Lehmann's bounds on two ¹A₁ levels of two electrons on four charges 2/3 (regular tetrahedron, R = 2.5 bohr)

Two electrons move in the continuum around fixed point charges: X(1), X(2), X(3) and X(4) form a regular tetrahedron of edge R, where R = 2.5. In atomic units Ĥ = h₁ + h₂ + 1/r₁₂, with h = −∇²/2 − (2/3)/r_X(1) − (2/3)/r_X(2) − (2/3)/r_X(3) − (2/3)/r_X(4). Energies omit the Coulomb energy among the centres, 6·(4/9)/2.5 ≈ 1.067. The point group is Td, with X(1) at (0.88, 0.88, 0.88), X(2) at (−0.88, −0.88, 0.88), X(3) at (0.88, −0.88, −0.88) and X(4) at (−0.88, 0.88, −0.88). In the sector ¹A₁ (totally symmetric), the levels are E₀ ≤ E₁ ≤ …, with each multiplet counted once. Enclose the lowest few together.

Energy bounds are rounded outwards (lower ones and ρ down, upper ones up), and certified gaps are rounded up. The height above E₀ and its percentage come from the printed bounds.

The states of h below −0.185 are counted by the eigenvalues above 1 of its Birman–Schwinger kernel. Expanding that in 1540 Sturmians, with a bound on the rest, shows that eigenvalue number 30 is at most 0.93, so there are only 29: 4×a₁ + 6×t₂ + 2×e + t₁. Gaussian orbitals |i⟩ approximate those, and 2×a₁ + 2×t₂ + e more, marked °, allow for correlation. Bounds on their residuals prove h ≥ Σ eᵢ|i⟩⟨i| − 0.185(1 − P), where P projects on all 39. These are the main ones used below, with their radius about the centre of charge and their e:

orbital | √⟨r²⟩ | e
1a₁ | 1.82 | −1.1803
1t₂ | 2.58 | −0.7448
2a₁ | 4.36 | −0.4858
3a₁ | 8.1 | −0.2612
4a₁ | 7.0 | −0.2247
5a₁° | 5.4 | −0.1178
6a₁° | 3.5 | −0.0048

Without repulsion a configuration has its bare energy, the sum of its e. A state with an electron outside P is only known to lie above −1.1803 − 0.185 = −1.3653, a ceiling on every bound from these orbitals. Bazley's projection restores part of the repulsion: by Cauchy–Schwarz, 1/r₁₂ is at least the operator that is (Q r₁₂ Q)⁻¹ on a set Q of configurations and 0 elsewhere, so that replacement lowers every level.

Alone in Q, a configuration is lifted by 1/⟨r₁₂⟩, which is less than its true ⟨1/r₁₂⟩, while the others stay at their bare energies. The lowest few are:

sector | configuration | bare | ⟨r₁₂⟩ | bare + 1/⟨r₁₂⟩ | ⟨1/r₁₂⟩
¹A₁ | (1a₁)² | −1.1803 − 1.1803 = −2.3606 | 2.363 | −1.94 | 0.543
¹A₁ | 1a₁ 2a₁ | −1.1803 − 0.4858 = −1.6661 | 4.336 | −1.44 | 0.320
¹A₁ | (1t₂)² | −0.7448 − 0.7448 = −1.4896 | 3.135 | −1.17 | 0.476
¹A₁ | 1a₁ 3a₁ | −1.1803 − 0.2612 = −1.4415 | 7.772 | −1.31 | 0.179
¹A₁ | 1a₁ 4a₁ | −1.1803 − 0.2247 = −1.4050 | 6.850 | −1.26 | 0.170
¹A₁ | 1a₁ 5a₁° | −1.1803 − 0.1178 = −1.2981 | 4.643 | −1.08 | 0.405
¹A₁ | 1a₁ 6a₁° | −1.1803 − 0.0048 = −1.1851 | 3.350 | −0.89 | 0.440

That projection supplies a ρ ≤ Eₙ. Take the lowest n Ritz functions ψ of K correlated Gaussians, with upper bounds λ and residuals r = (Ĥ − λ)ψ. If their matrix of (Ĥ − x)(Ĥ − ρ) has k negative eigenvalues, then at least k levels lie between x and ρ, so Eₙ₋ₖ > x. That is Lehmann's bound. Even with half its kinetic energy, h is certified to stay above −1.45. So with T the electrons' kinetic energy and any s > 0, Ĥ + c ≥ (T + s)/2 for c = 2.9 + s/2. Dividing the product by Ĥ + c gives a weighted bound, in which (ρ + c)μ takes the place of ‖r‖² when x is near λ, for a certified μ ≥ 2⟨r|(T + s)⁻¹|r⟩. For comparison, "one by one" estimates the gap from applying that to single functions from the top down, each taking as its ρ the better of the result for the level above and Bazley's bound on it.

¹A₁ has 6·7/2 (a₁⊗a₁) + 8·9/2 (t₂⊗t₂) + 3·4/2 (e⊗e) + 1·2/2 (t₁⊗t₁) = 64 configurations. With Q made from the lowest orbitals:

orbitals | size of Q | E₀ ≥ | E₁ ≥ | E₂ ≥
1 | 1 | −1.9375 | −1.6661 | −1.4896
4 | 2 | −1.9232 | −1.6661 | −1.4415
5 | 4 | −1.9159 | −1.4415 | −1.4183
8 | 6 | −1.9156 | −1.4415 | −1.4177
13 | 10 | −1.9132 | −1.4415 | −1.4138
18 | 21 | −1.9113 | −1.4163 | ceiling
29 | 35 | −1.9104 | −1.4157 | ceiling
33 | 47 | −1.9032 | −1.4122 | ceiling
39 | 64 | −1.8972 | −1.4096 | ceiling

Take n = 2, ρ = −1.366, s = 0.5 and c = 3.15. In brackets is each Ritz value's gap to its weighted lower bound, with both rounded outwards:

K | λ₀ | λ₁ | seconds
2 | −1.851 (1.231) | −1.368 (0.733) | 0.5
4 | −1.875 (0.320) | −1.393 (0.578) | 1
8 | −1.885 (0.020) | −1.4025 (0.2331) | 2.2
16 | −1.8873 (0.0026) | −1.4046 (0.0463) | 5.6
32 | −1.88753 (0.00037) | −1.4049 (0.0053) | 18
64 | −1.887568 (0.000030) | −1.40503 (0.00049) | 64

At K = 64, the certified gaps compare with the estimates from the matrix's diagonal alone:

level | ‖r‖²/(ρ − λ) | unweighted gap | μ(ρ + c)/(ρ − λ) | weighted gap | one by one
E₀ | 0.00734/0.521568 ≈ 0.014 | 0.015 | 8.39×10⁻⁶·1.784/0.521568 ≈ 2.9×10⁻⁵ | 0.000030 | 3.0×10⁻⁵
E₁ | 0.00809/0.03903 ≈ 0.21 | 0.21 | 1.05×10⁻⁵·1.784/0.03903 ≈ 0.00048 | 0.00049 | 0.00048

level | leading configurations (uncertified) | best enclosure | height above E₀
E₀ | (1a₁)² 93% | [−1.887598, −1.887568] | —
E₁ | 1a₁ 2a₁ 73%, 1a₁ 3a₁ 23% | [−1.40552, −1.40503] | [0.482048, 0.482568] (±0.054%)